Effective mass along ∇x from the ground state's density, in a body-centred tetragonal lattice with space group I4/mmm

In the infinite continuum, H = −∇² + (∇²√ρ)/√ρ has ground state √ρ, where

ρ = 1 + 0.8 C₁ − 0.6 C₂
C₁ = cos x cos y
C₂ = cos x cos z + cos y cos z

The coordinates are the phases of the reciprocal basis vectors, in which ∇² = ∂x² + ∂y² + 1.5∂z². For small k along ∇x the lowest band is φ|k|². Bound φ = m/m*, which is also a mean-field condensate's superfluid fraction at this density.

Bounds are rounded outwards (lower ones down, upper ones up). Percentages come from the printed numbers.

For periodic u, the state √ρ exp(iκ(x + u)) has energy κ²J, where J = ⟨ρ|∇(x + u)|²⟩ is a mean over the cell. The best u is exact to order κ², so φ = min J. Subdivision and a term-by-term estimate prove 0.19 ≤ ρ ≤ 3, so φ ≥ 0.19. By Cauchy–Schwarz, any conserved current also gives a lower bound. A uniform one gives φ ≥ 1/⟨1/ρ⟩ ≥ 0.71, and straight streamlines (Leggett) the mean of each line's harmonic mean, φ ≥ 0.75. At fixed x, ρ averages to 1, so no u(x) improves on φ ≤ 1.

Any u has a residual r = ∇·ρ∇(x + u), and correcting it would lower J by exactly ⟨r (−∇·ρ∇)⁻¹ r⟩. Replacing ρ there by its extremes puts the minimum between J − R/0.19 and J − R/3, where R = ⟨r (−∇²)⁻¹ r⟩. These eight waves are needed, with −∇²f = tf:

wave | t | mean square
f₁ = sin x cos y | 2 | 1/4
f₂ = sin x cos z | 2.5 | 1/4
f₃ = sin 2x | 4 | 1/2
f₄ = sin 2x cos y cos z | 6.5 | 1/8
f₅ = sin x cos 2y cos z | 6.5 | 1/8
f₆ = sin 2x cos 2y | 8 | 1/4
f₇ = sin x cos y cos 2z | 8 | 1/8
f₈ = sin 2x cos 2z | 10 | 1/4

∇x·∇C₁ = −f₁ and ∇x·∇C₂ = −f₂. So u = 0 has r = −0.8 f₁ + 0.6 f₂ and R = 0.8²×(1/4)/2 + 0.6²×(1/4)/2.5 ≈ 0.1160, giving 0.38 ≤ φ ≤ 0.97, which gains nothing from below. Next vary u in f₁ and f₂.

−∇·(C₁∇f₁) = (1/2) f₃ + f₆
−∇·(C₂∇f₁) = (1/2) f₂ + (3/2) f₄ + (3/2) f₅
−∇·(C₁∇f₂) = (7/4) f₄
−∇·(C₂∇f₂) = (1/2) f₁ + (1/2) f₃ + 2 f₇ + (5/4) f₈

With coefficients c₁ and c₂, J = 1 + 0.4 c₁ − 0.3 c₂ + 0.5 c₁² − 0.15 c₁c₂ + 0.625 c₂². Near its minimum, u = −0.37 f₁ + 0.2 f₂ has J ≈ 0.8966 and
r = −0.011 f₂ + 0.208 f₃ − 0.613 f₄ − 0.333 f₅ + 0.296 f₆ + 0.24 f₇ + 0.15 f₈.
Then R ≈ 0.0190 (its largest parts being 38% from f₄, 28% from f₃ and 14% from f₆), so 0.796 ≤ φ ≤ 0.891. The best u has the symmetry of ∇x·∇ρ, and all such waves up to a cutoff give:

symmetrized waves in u | J ≤ | φ ≥ | φ ≤ | width/(1 − φ) | time
2 with t ≤ 2.5 | 0.897 | 0.797 | 0.891 | 77% | 1 ms
5 with t ≤ 6.5 | 0.884 | 0.859 | 0.883 | 20% | 0.9 ms
11 with t ≤ 10.5 | 0.8792 | 0.8704 | 0.8787 | 6.8% | 1 ms
25 with t ≤ 20 | 0.8777 | 0.8760 | 0.8776 | 1.3% | 1 ms
59 with t ≤ 38.5 | 0.87732 | 0.87715 | 0.87731 | 0.13% | 5 ms
134 with t ≤ 66.5 | 0.877273 | 0.877258 | 0.877272 | 0.011% | 4 ms
298 with t ≤ 118.5 | 0.87726879 | 0.87726777 | 0.87726872 | 0.00077% | 9 ms

So 1.1399015 ≤ m*/m ≤ 1.1399029. Second order in ρ − 1 gives 1 − 0.1160, which is provably too high, by about 5.5% of 1 − φ. Along ∇z, φ lies in [0.900, 0.901], so that direction is lighter.

Changing the modulation gives:

ρ | second order | certified φ
1 + 0.4 C₁ − 0.3 C₂ | 0.971 | [0.971, 0.972]
1 + 0.8 C₁ | 0.920 | [0.911, 0.912]